Weighted clusters for the spin-1/2 XXZ model on the pendant-spin kagome lattice, J = (1, 1), Δ = 2

Spins 1/2 sit on the infinite kagome lattice with one extra site hanging from every site. Its 2D cell has six sites (A1 to A3, B1 to B3), and A2(0,1) is A2 shifted by (0,1) cells. Each cell's nine bonds form two symmetry classes:
class 1, J₁ = 1: A1–A2, A1–A2(0,1), A1–A3, A1–A3(−1,1), A2–A3, A2–A3(−1,0) (making a connected net)
class 2, J₂ = 1: A1–B1, A2–B3, A3–B2 (to the pendant sites, making dimers)
H = Σ J (SˣᵢSˣⱼ + SʸᵢSʸⱼ + Δ SᶻᵢSᶻⱼ) counts each bond once, with Δ = 2 and ħ = 1. Bound the ground-state energy per site, e.

Bounds are rounded outwards (lower ones down, upper ones up). Unless stated otherwise, gaps and percentages come from the printed numbers.

Let t₁, t₂ be the means of ⟨SˣSˣ + SʸSʸ⟩ over each class and z₁, z₂ those of ⟨SᶻSᶻ⟩ over each class. Then e = t₁ + 0.5 t₂ + 2z₁ + z₂. One bond splits by its total Sᶻ, with levels −1, 0, 0.5. Term by term, e ≥ −(3/2) × 1 = −1.5000.

Any state bounds e from above. These repeat a unit along the given cell vectors, perhaps with commuting or disjoint gates on top, so that interval arithmetic can evaluate them on the infinite lattice.
optimized unit | repeated by | e ≤
six unentangled spins | (1,0) (0,1) | −0.4185
six spins with 9 commuting gates exp(−iθSᶻSᶻ), one a bond, in local axes | (1,0) (0,1) | −0.5617
one 14-site and one 10-site cluster | (2,−4) (1,0) | −0.5809
two 12-site clusters joined by four 4-site gates | (2,0) (0,2) | −0.6045

For Anderson's cluster bound, spread one cell's total couplings, 6 for t₁, 3 for t₂, 12 for z₁ and 6 for z₂, over the matching terms in a cluster, to make an operator W. Averaged over its symmetry copies, ⟨W⟩ = 6e in the ground state, so e ≥ λ/6 for its lowest eigenvalue λ. The weights can be tuned, and other terms added with weights that cancel over equivalent places, since neither changes that average. These are six of 43 clusters tried with tuned weights, each the best trade-off of bound and simplicity in its size range, except V, picked as a weaker contrast:
I, A1 with four of its five neighbours: A1, A2, A3, A2(0,1), B1
II, A1 with its five neighbours and one further site: A1, A2, A3, A2(0,1), A3(−1,1), B1, B2(−1,1)
III, a class-1 bond with its seven neighbours: A1, A2, A3, A3(−1,0), A3(−1,1), A1(0,−1), A2(0,1), B1, B3
IV, a class-1 triangle with its nine neighbours: A1, A2, A3, B1, B2, B3, A1(0,−1), A2(1,0), A2(0,1), A3(−1,0), A1(1,−1), A3(−1,1)
V, a class-1 hexagon with six of its twelve neighbours: A1, A3, A2(1,0), A1(1,0), A3(0,1), A2(0,1), B1, B2, B1(1,0), B2(0,1), B3(1,0), B3(0,1)
VI, a class-1 triangle with its nine neighbours and two further sites: A1, A2, A3, B3, A1(0,−1), A3(−1,0), A1(1,−1), A3(−1,1), A2(1,0), A2(0,1), B1, B2, B1(1,−1), B2(−1,1)

The table has certified lower bounds on e, with the number of free weights in brackets. The gap is from a row's best bound to the best trial state's energy, relative to that energy's magnitude, 0.6045.
cluster | sites | bonds by class | equal weights | tuned weights | added pair terms | added four-site terms | gap | seconds
I | 5 | 4+1 | −0.7966 | −0.6718 (6) | −0.6642 (10) | −0.6600 (19) | 9.2% | 0.1
II | 7 | 6+2 | −0.7342 | −0.6413 (12) | −0.6388 (26) | −0.6334 (150) | 4.8% | 0.7
III | 9 | 9+2 | −0.7558 | −0.6355 (8) | −0.6337 (18) | not run | 4.8% | 0.5
IV | 12 | 12+3 | −0.7681 | −0.6320 (4) | −0.6314 (6) | not run | 4.4% | 1
V | 12 | 6+6 | −0.8604 | none free | none free | none free | 42% | 0.6
VI | 14 | 12+5 | −0.6904 | −0.6296 (16) | −0.6262 (62) | not run | 3.6% | 41
On VI, tuned weights close 71% of the gap from −0.6904 and added pair terms 4.0%. The 7 sites of II beat the 12 of V by 0.227.

Number the sites of IV from 1 to 12. Each row's terms share its weight evenly.
for | terms | equal weight | mean in a ground state of that W | tuned weight
t₁ | 1–2, 1–3, 2–3 | 1.5 | −0.045 | 2.98
t₁ | 1–9, 1–12, 2–7, 2–10, 3–8, 3–11 | 3 | 0.000 | 2.79
t₁ | 7–10, 8–11, 9–12 | 1.5 | −0.500 | 0.23
t₂ | 1–4, 2–6, 3–5 | 3 | −0.477 | 3
z₁ | 1–2, 1–3, 2–3 | 3 | −0.044 | 6.66
z₁ | 1–9, 1–12, 2–7, 2–10, 3–8, 3–11 | 6 | 0.000 | 4.28
z₁ | 7–10, 8–11, 9–12 | 3 | −0.250 | 1.06
z₂ | 1–4, 2–6, 3–5 | 6 | −0.246 | 6
Equal weights let z₁ be −0.250 on 7–10 but 0.000 on the equivalent 1–9. Tuning gives these two terms the weights 0.35 and 0.71, and both means become −0.067 in a mixture of the tuned W's lowest states. For total Sᶻ = 0, 1, 2, 3, 4, W's lowest levels are −3.7923, −3.7593, −3.6457, −3.3970, −2.1708, and no other sector goes below the least of them. With these rounded weights, interval Cholesky factorization proves W ≥ −3.7923, so e ≥ −0.6321. The table's −0.6320 comes from a separate certificate, with the weights tuned to seven decimals.

That optimum still tells apart operators that the lattice makes equivalent. Added terms equalize the sets (a) and (b) in turn.
set | added terms | mean just before its turn | weight
(a) | SˣSˣ + SʸSʸ on 1–5, 1–6, 2–4, 2–5, 3–4, 3–6 | 0.054 | −1.16
(a) | SˣSˣ + SʸSʸ on 4–9, 4–12, 5–8, 5–11, 6–7, 6–10 | 0.058 | 1.16
(b) | Sᶻ₁Sᶻ₅, Sᶻ₁Sᶻ₆, Sᶻ₂Sᶻ₄, Sᶻ₂Sᶻ₅, Sᶻ₃Sᶻ₄, Sᶻ₃Sᶻ₆ | 0.061 | −2.12
(b) | Sᶻ₆Sᶻ₇, Sᶻ₅Sᶻ₈, Sᶻ₄Sᶻ₉, Sᶻ₆Sᶻ₁₀, Sᶻ₅Sᶻ₁₁, Sᶻ₄Sᶻ₁₂ | 0.063 | 2.12
The eight earlier weights are now 2.71, 3.14, 0.15, 3, 5.21, 5.88, 0.91, 6. With this rounding, W ≥ −3.7883, so e ≥ −0.6314, a gain of 0.0007. With unrounded weights, the two steps bring 51% and 49% of the gain.

The best lower bound is the table's entry for VI with added pair terms, whose certificate isn't printed. So −0.6262 ≤ e ≤ −0.6045, which is 0.1860 to 0.2077 below the unentangled state's −0.4185.
uncertified mean | optimum of cluster VI | best trial state | difference × coefficient in e
t₁ | −0.0746 | −0.0628 | 0.0118
t₂ | −0.3838 | −0.3955 | −0.0059
z₁ | −0.0657 | −0.0560 | 0.0194
z₂ | −0.2282 | −0.2321 | −0.0039
The last column adds up to 0.0214, which differs from cluster VI's gap of 0.0217 owing to rounding.

Retuning cluster IV, without added terms, at other values of Δ gives these bounds, beside its uncertified means:
Δ | e ≥ | t₁ | t₂ | z₁ | z₂
0.5 | −0.3910 | −0.11 | −0.42 | −0.04 | −0.19
1 | −0.4635 | −0.10 | −0.41 | −0.05 | −0.21
1.5 | −0.5446 | −0.09 | −0.40 | −0.06 | −0.22
2.5 | −0.7238 | −0.07 | −0.37 | −0.07 | −0.23
3 | −0.8185 | −0.06 | −0.36 | −0.07 | −0.24
4 | −1.0133 | −0.05 | −0.34 | −0.08 | −0.24
Used as a trial state at another Δ, the original ground state has energy e + (z₁ + 0.5 z₂)(Δ − 2), which can't be below that row's bound. Since e ≤ −0.6045, Δ = 4 gives z₁ + 0.5 z₂ ≥ (−1.0133 + 0.6045)/2 ≥ −0.205 and Δ = 0.5 gives z₁ + 0.5 z₂ ≤ (−0.3910 + 0.6045)/(−1.5) ≤ −0.142.